Do 6dσ and 6gσ cross in BH⁵⁺?

An electron in ℝ³ has H = −½Δ − 5/r_A − 1/r_B in atomic units, with A and B fixed R apart. In ξ = (r_A+r_B)/R and η = (r_B−r_A)/R, the level 6dσ has axial angular momentum m = 0, 3 nodes in ξ and 2 nodes in η, and 6gσ has m = 0, one node in ξ and 4 nodes in η (the names are those of the united atom). Are their energies E(R) ever equal?

Bounds are rounded outwards (lower ones down, upper ones up). The column "apart by at least" and the percentage come from the printed bounds.

6dσ starts from charge 6's 6d as −1/2 − (1/63)R². 4sσ, 5pσ and 6dσ never cross, so at large R they end at −25/32 (n = 4 on A), −1/2 (n = 5 on A) and −25/72 (n = 6 on A), 6dσ with parabolic numbers n₁ = 3, n₂ = 2. There it is about −25/72 − 1/R + 9/(5R²).
6gσ starts from charge 6's 6g as −1/2 − 0.002405R². 2sσ, 3pσ, 4dσ, 5fσ and 6gσ never cross, so at large R they end at −25/8 (n = 2 on A), −25/18 (n = 3 on A), −25/32 (n = 4 on A), −1/2 (n = 5 on A) and −25/72 (n = 6 on A), 6gσ with parabolic numbers n₁ = 1, n₂ = 4. There it is about −25/72 − 1/R − 27/(5R²).
These series put 6dσ lower at small R and 6gσ lower at large R.

With E = −2p²/R², 2r_Ar_B(H−E) is the sum of X = −∂(ξ²−1)∂ + p²(ξ²−1) − 6Rξ on ξ > 1 and Y = −∂(1−η²)∂ + p²(1−η²) − 4Rη on |η| < 1. 6dσ pairs X's fourth eigenvalue α with Y's third β, and 6gσ the second with the fifth. As α + β grows with p and vanishes at the level, a level is above a trial energy exactly when its α + β > 0 there. On Laguerre and Legendre series, X and Y are diagonal plus a sum of squares. Dropping the squares beyond a cut gives exact floors under α and β, and zeroing the coefficients beyond it gives ceilings.
At R = 2 and p = 1.02, 6dσ has α ≤ −8.08 and β ≤ 7.97, so α + β ≤ −0.11; 6gσ has α ≥ −20.5 and β ≥ 20.9, so α + β ≥ 0.4. So 6dσ < −2(1.02/2)² < 6gσ.
At R = 3 and p = 1.52, 6dσ has α ≥ −8.9 and β ≥ 9.5, so α + β ≥ 0.6; 6gσ has α ≤ −22.7 and β ≤ 22.1, so α + β ≤ −0.6. So 6gσ < −2(1.52/3)² < 6dσ.
Hence they cross between 2 and 3. At 3, cuts at N Laguerre and L Legendre terms give:
N | L | 6gσ | 6dσ | apart by at least | time
5 | 6 | [−0.575, −0.517] | [−0.561, −0.491] | overlap | 20 ms
6 | 8 | [−0.5306, −0.5297] | [−0.4995, −0.4994] | 0.0302 | 20 ms

Bisecting [2, 3], with cuts that enclose each level to 1/30 of their difference before rounding:
R | 6dσ | 6gσ | lower | N, L (each the larger of the two levels')
2.5 | [−0.5118, −0.5116] | [−0.5188, −0.5184] | 6gσ | 7, 8
2.2 | [−0.5192, −0.5190] | [−0.5137, −0.5135] | 6dσ | 8, 8
2.4 | [−0.5143, −0.5141] | [−0.5168, −0.5167] | 6gσ | 7, 9
2.3 | [−0.5167, −0.5166] | [−0.5151, −0.5150] | 6dσ | 7, 9
2.35 | [−0.51542, −0.51541] | [−0.51588, −0.51587] | 6gσ | 7, 9
2.32 | [−0.51616, −0.51615] | [−0.51540, −0.51538] | 6dσ | 7, 9
2.34 | [−0.515661, −0.515659] | [−0.515712, −0.515711] | 6gσ | 7, 10
2.33 | [−0.51591, −0.51590] | [−0.51556, −0.51554] | 6dσ | 7, 9
2.335 | [−0.51579, −0.51578] | [−0.51564, −0.51562] | 6dσ | 7, 9
A crossing lies in [2.335, 2.34], a range of 0.21%. The product RE falls as R grows, by the virial theorem, so the energy there is between 2.34×(−0.51566)/2.335 ≥ −0.5168 and 2.335×(−0.51578)/2.34 ≤ −0.5146, using long cuts for 6dσ's floor at 2.34 and its ceiling at 2.335.

There, uncertified, 6dσ has kinetic energy 0.458, ⟨ξ⟩ = 2.94 and ⟨η⟩ = −0.25 in its eigenfunctions of X and Y, and 6gσ has 0.554, 3.61 and −0.12, so the slopes differ by 0.096/2.34 ≈ 0.041. Both have m = 0, yet the non-crossing rule fails, because α is a further conserved quantity: about −8.53 for 6dσ and −21.3 for 6gσ.

Since RE falls, on a stretch [x, y] the difference 6dσ − 6gσ is at least (y × 6dσ's floor at y − x × 6gσ's ceiling at x)/y:
on [4.8, 6], (4.8×0.59 − 6×0.46)/6 ≥ 0.0120;
on [4.13, 4.8], (4.13×0.56 − 4.8×0.47)/4.8 ≥ 0.0118;
on [3.71, 4.13], (3.71×0.553 − 4.13×0.478)/4.13 ≥ 0.0187;
on [3.42, 3.71], (3.42×0.542 − 3.71×0.485)/3.71 ≥ 0.0146;
on [3.21, 3.42], (3.21×0.535 − 3.42×0.491)/3.42 ≥ 0.0111;
on [3.05, 3.21], (3.05×0.531 − 3.21×0.495)/3.21 ≥ 0.00953;
on [3, 3.05], (3×0.529 − 3.05×0.499)/3.05 ≥ 0.0213.
That excludes a crossing from 3 to 6.